The magnetization curve of the spin-½ XXZ chain

Each site n ∈ ℤ has a spin Sₙ of length ½ (ħ = 1), and

H = H₀ − h Sᶻ_total, with H₀ = Σₙ [SˣₙSˣₙ₊₁ + SʸₙSʸₙ₊₁ + 0.5 SᶻₙSᶻₙ₊₁].

Bound M, the ground state's Sᶻ per site, for h ≥ 0.

Bounds on energies, M and h are rounded outwards (lower ones down, upper ones up). Widths come from the printed bounds.

Let e(h) be the ground-state energy per site. At h = 1, the translates of

K = 0.17 (Sˣ₁Sˣ₂ + Sʸ₁Sʸ₂) + 0.33 (Sˣ₂Sˣ₃ + Sʸ₂Sʸ₃) + 0.33 (Sˣ₃Sˣ₄ + Sʸ₃Sʸ₄) + 0.17 (Sˣ₄Sˣ₅ + Sʸ₄Sʸ₅) + 0.1 Sᶻ₁Sᶻ₂ + 0.15 Sᶻ₂Sᶻ₃ + 0.15 Sᶻ₃Sᶻ₄ + 0.1 Sᶻ₄Sᶻ₅ − 0.08 Sᶻ₁ − 0.26 Sᶻ₂ − 0.32 Sᶻ₃ − 0.26 Sᶻ₄ − 0.08 Sᶻ₅

add up to H. The lowest sectors of K begin at −0.389 for total Sᶻ = −½ (10 states), −0.488 for ½ (10), −0.486 for 3/2 (5) and −0.375 for 5/2 (1). So e(1) ≥ −0.488.

Below, L ≤ e comes in the same way from clusters of up to eleven spins, with optimized weights. These are separate certificates, which are not printed, and L(1) = −0.477 improves on the bound from K. A matrix-product state with ⟨H₀⟩ ≤ ε and magnetization m (both rounded safely) gives e ≤ U = ε − hm, rounded up. Reversing all spins shows that M ≥ 0 for h > 0. A ground state at h is a trial state at h′, so (h′ − h)M ≤ U(h) − L(h′), and the best h′ on each side gives the last column. A cluster certificate proves M = 0.5 for h > 1.501.

h | ε | m | U | L | proved M
0 | −0.3749 | 0 | −0.3749 | −0.3798 | within ±0.047
0.2 | −0.3712 | 0.0369 | −0.3785 | −0.3842 | 0 to 0.081
0.4 | −0.3598 | 0.0751 | −0.3898 | −0.3946 | 0.028 to 0.119
0.6 | −0.3395 | 0.1155 | −0.4088 | −0.4136 | 0.071 to 0.159
0.8 | −0.3084 | 0.1597 | −0.4361 | −0.4406 | 0.112 to 0.205
1 | −0.2628 | 0.2103 | −0.4731 | −0.477 | 0.162 to 0.254
1.2 | −0.194 | 0.2726 | −0.5211 | −0.5239 | 0.22 to 0.33
1.4 | −0.073 | 0.365 | −0.584 | −0.5855 | 0.30 to 0.46
1.6 | 0.125 | 0.5 | −0.675 | −0.675 | 0.5

The trial magnetization rises at every step of this grid until it saturates.

At h = 0.8, the rows 0.6 and 1 give (−0.4136 + 0.4361)/0.2 ≤ M ≤ (−0.4361 + 0.477)/0.2. That interval depends on the cluster as follows. The row S₁…S₅ beats the −0.488 of K on the same cluster, because K has simple weights in place of the optimal ones.

cluster | L(0.6) | L(1) | M(0.8) | width, as a part of saturation | time
S₁S₂ | −0.62501 | −0.62501 | 0 to 0.5 | 100% | 0.03 s
S₁S₂S₃ | −0.47501 | −0.542 | 0 to 0.5 | 100% | 0.04 s
S₁…S₄ | −0.436 | −0.501 | 0.0005 to 0.33 | 66% | 0.07 s
S₁…S₅ | −0.43501 | −0.487 | 0.005 to 0.26 | 51% | 0.09 s
S₁…S₆ | −0.423 | −0.486 | 0.06 to 0.25 | 38% | 0.1 s
S₁…S₇ | −0.42 | −0.484 | 0.08 to 0.24 | 32% | 0.2 s
S₁…S₈ | −0.4184 | −0.4795 | 0.08 to 0.22 | 28% | 1 s
S₁…S₉ | −0.4151 | −0.4783 | 0.10 to 0.22 | 24% | 2 s
S₁…S₁₀ | −0.4148 | −0.4783 | 0.10 to 0.22 | 24% | 4 s
up to 11 spins | −0.4136 | −0.477 | 0.112 to 0.205 | 19% | 8 s

The rounded table can't prove an exactly flat plateau, but it limits how wide one can be. A state of magnetization M has ⟨H₀⟩ ≥ L + hM for every row of the first table. To be a ground state it must lie at or below every trial energy, which is possible only between the fields listed here for chosen values of M.

M | ⟨H₀⟩ ≥ | lowest h | highest h
0 | −0.3798 | 0 | (−0.3712 + 0.3798)/0.0369 ≤ 0.24
1/6 | −0.30727 | (−0.30727 + 0.3395)/(1/6 − 0.1155) ≥ 0.62 | (−0.2628 + 0.30727)/(0.2103 − 1/6) ≤ 1.02
1/4 | −0.2239 | (−0.2239 + 0.2628)/(0.25 − 0.2103) ≥ 0.97 | (−0.073 + 0.2239)/(0.365 − 0.25) ≤ 1.32